A particle in a polyomino of 21 squares

· · A B C · · ·
D E F G H · · ·
I J K L M N O P
· Q R S T U · ·

A to U are unit squares. Bound the lowest eigenvalue λ of the continuum −∇² in the lettered region, with ψ = 0 on its walls. How much does λ rise when one square is removed?

Bounds, including those on each rise, are rounded outwards (lower ones down, upper ones up). Gaps and rises come from the printed bounds.

Enlarging the region lowers λ, so the enclosing 8×4 box gives λ ≥ π²(1/64 + 1/16) ≥ 0.7710. Rounding it into a disc of the same area 21 also lowers it (Faber–Krahn), so λ ≥ 2.4048²π/21 ≥ 0.8651. Along a wall-to-wall chord of length ℓ, the kinetic energy is at least π²/ℓ² per unit probability. Summed over the axis-parallel chords through a point, 1/ℓ² is 1/64 + 1/16 = 5/64 in K, L and M; 1/25 + 1/16 = 41/400 in F, G, H, R, S and T; 1/64 + 1/9 = 73/576 in J; 1/25 + 1/9 = 34/225 in E and Q; 1/16 + 1/9 = 25/144 in A, B and C; 1/64 + 1/4 = 17/64 in I and N; and no less in D, O, P and U. So λ ≥ 5π²/64 ≥ 0.7710.

The inscribed 3×4 rectangle ABCFGHKLMRST gives λ ≤ 25π²/144 ≤ 1.714. A better trial state mixes the normalized ground states of four rectangles, each extended by zero: u₁ on ABCFGHKLMRST (3×4, level 1.714), u₂ on EFGHJKLMQRST (4×3, level 1.714), u₃ on DEFGHIJKLM (5×2, level 2.863) and u₄ on JKLMNQRSTU (5×2, level 2.863). Where they overlap, (∫uᵢuⱼ, ∫∇uᵢ·∇uⱼ) is (0.794, 0.980) for u₁u₂; (0.622, 0.630) for u₁u₃; (0.543, 0.550) for u₁u₄; (0.753, 1.13) for u₂u₃ and u₂u₄; (0.265, −0.597) for u₃u₄. These are rounded to the safe side, and ψ = 10u₁ + 4u₂ + 5u₃ + 5u₄ has ∫ψ² ≥ 419.51 and ∫|∇ψ|² ≤ 598.924, so λ ≤ 1.428.

Hersch's method gives each shared edge its own number p, and adds p∫ψ² over that edge to the energy on one side and −p∫ψ² on the other, which changes nothing in total. Each square then separates into intervals with these Robin coefficients at their ends (∞ at walls), and λ is at least the lowest square's level. The table gives each interval's two coefficients and its ground state, with rounded constants and coordinates measured within the square, and adds up the exact levels, each rounded down.

square | x ends: ground state | y ends: ground state | level ≥
A | (∞, −0.16): sin(1.46x) | (−1.3, ∞): sinh(0.978(1−y)) | 2.136 − 0.956 = 1.180
B | (0.16, 0.74): cos(0.879x − 0.18) | (−0.86, ∞): sin(0.639(1−y)) | 0.773 + 0.408 = 1.181
C | (−0.74, ∞): sin(0.861(1−x)) | (−0.85, ∞): sin(0.661(1−y)) | 0.740 + 0.436 = 1.176
D | (∞, −1.07): sinh(0.461x) | (−0.48, ∞): sin(1.19(1−y)) | −0.213 + 1.407 = 1.194
E | (1.07, −0.91): sinh(0.880x + 1.2) | (−0.24, ∞): sin(1.40(1−y)) | −0.775 + 1.963 = 1.188
F | (0.91, −0.13): cos(0.722x − 0.90) | (−0.17, 1.3): sin(0.807(1−y) + 0.56) | 0.521 + 0.652 = 1.173
G | (0.13, 0.61): cos(0.807x − 0.16) | (−0.11, 0.86): cos(0.721y + 0.15) | 0.651 + 0.520 = 1.171
H | (−0.61, ∞): sin(1.04(1−x)) | (−0.4, 0.85): sin(0.309(1−y) + 0.35) | 1.082 + 0.095 = 1.177
I | (∞, −1.63): sinh(1.46x) | (∞, 0.48): sin(1.83y) | −2.146 + 3.340 = 1.194
J | (1.63, −0.55): sin(0.367x + 0.22) | (1.03, 0.24): cos(1.02y − 0.79) | 0.134 + 1.042 = 1.176
K | (0.55, −0.05): cos(0.635x − 0.71) | (0.73, 0.17): cos(0.882y − 0.69) | 0.403 + 0.777 = 1.180
L | (0.05, 0.49): cos(0.690x − 0.072) | (0.72, 0.11): cos(0.839y − 0.71) | 0.475 + 0.704 = 1.179
M | (−0.49, 1.62): sin(0.493(1−x) + 0.30) | (0.62, 0.4): cos(0.964y − 0.57) | 0.243 + 0.930 = 1.173
N | (−1.62, 2.94): sinh(1.58(1−x) + 0.60) | (0.69, ∞): sin(1.92(1−y)) | −2.494 + 3.672 = 1.178
O | (−2.94, 2.96): sinh(2.94(1−x) + 2.8) | (∞, ∞): sin(πy) | −8.644 + 9.869 = 1.225
P | (−2.96, ∞): sinh(2.94(1−x)) | (∞, ∞): sin(πy) | −8.665 + 9.869 = 1.204
Q | (∞, −0.53): sin(1.13x) | (∞, −1.03): sinh(0.301y) | 1.284 − 0.091 = 1.193
R | (0.53, −0.03): cos(0.643x − 0.69) | (∞, −0.73): sin(0.876y) | 0.413 + 0.767 = 1.180
S | (0.03, 0.4): cos(0.621x − 0.048) | (∞, −0.72): sin(0.891y) | 0.385 + 0.794 = 1.179
T | (−0.4, 0.89): sin(0.339(1−x) + 0.36) | (∞, −0.62): sin(1.03y) | 0.115 + 1.057 = 1.172
U | (−0.89, ∞): sin(0.568(1−x)) | (∞, −0.69): sin(0.935y) | 0.322 + 0.874 = 1.196

Hence λ ≥ 1.171, set by G. Subdividing tightens this. Each row below uses the optimal p on its grid for the lower bound, and Rayleigh–Ritz with piecewise biquadratic functions for the upper one. Graded parts grow as 1:3:5:… from both ends.

parts per side | numbers p | functions | lower | upper | gap/upper | time
1 | 30 | 61 | 1.177 | 1.238 | 4.9% | 9 ms
2 equal | 144 | 289 | 1.200 | 1.232 | 2.6% | 20 ms
4 equal | 624 | 1249 | 1.214 | 1.229 | 1.2% | 0.1 s
8 equal | 2592 | 5185 | 1.2218 | 1.2280 | 0.50% | 0.3 s
8 graded | 2592 | 5185 | 1.2241 | 1.2275 | 0.28% | 0.3 s
16 graded | 10560 | 21121 | 1.22641 | 1.22736 | 0.077% | 1.4 s

The certificate's 1.171 closes 84% of the gap between Faber–Krahn's 0.8651 and the upper bound 1.22736.

Removing a square can only raise λ. The same method encloses the new level, here for seven of the squares, favouring the well-occupied ones, beside the (uncertified) probability that each held before. Rises are measured from [1.22641, 1.22736].

removed | probability | lower | upper | rise
B | 2.8% | 1.471 | 1.474 | 19% to 21%
F | 12% | 2.065 | 2.071 | 68% to 69%
G | 15% | 2.161 | 2.167 | 76% to 77%
H | 4.2% | 1.586 | 1.590 | 29% to 30%
J | 5.4% | 1.525 | 1.528 | 24% to 25%
K | 17% | 2.235 | 2.242 | 82% to 83%
L | 19% | 2.477 | 2.486 | 101% to 103%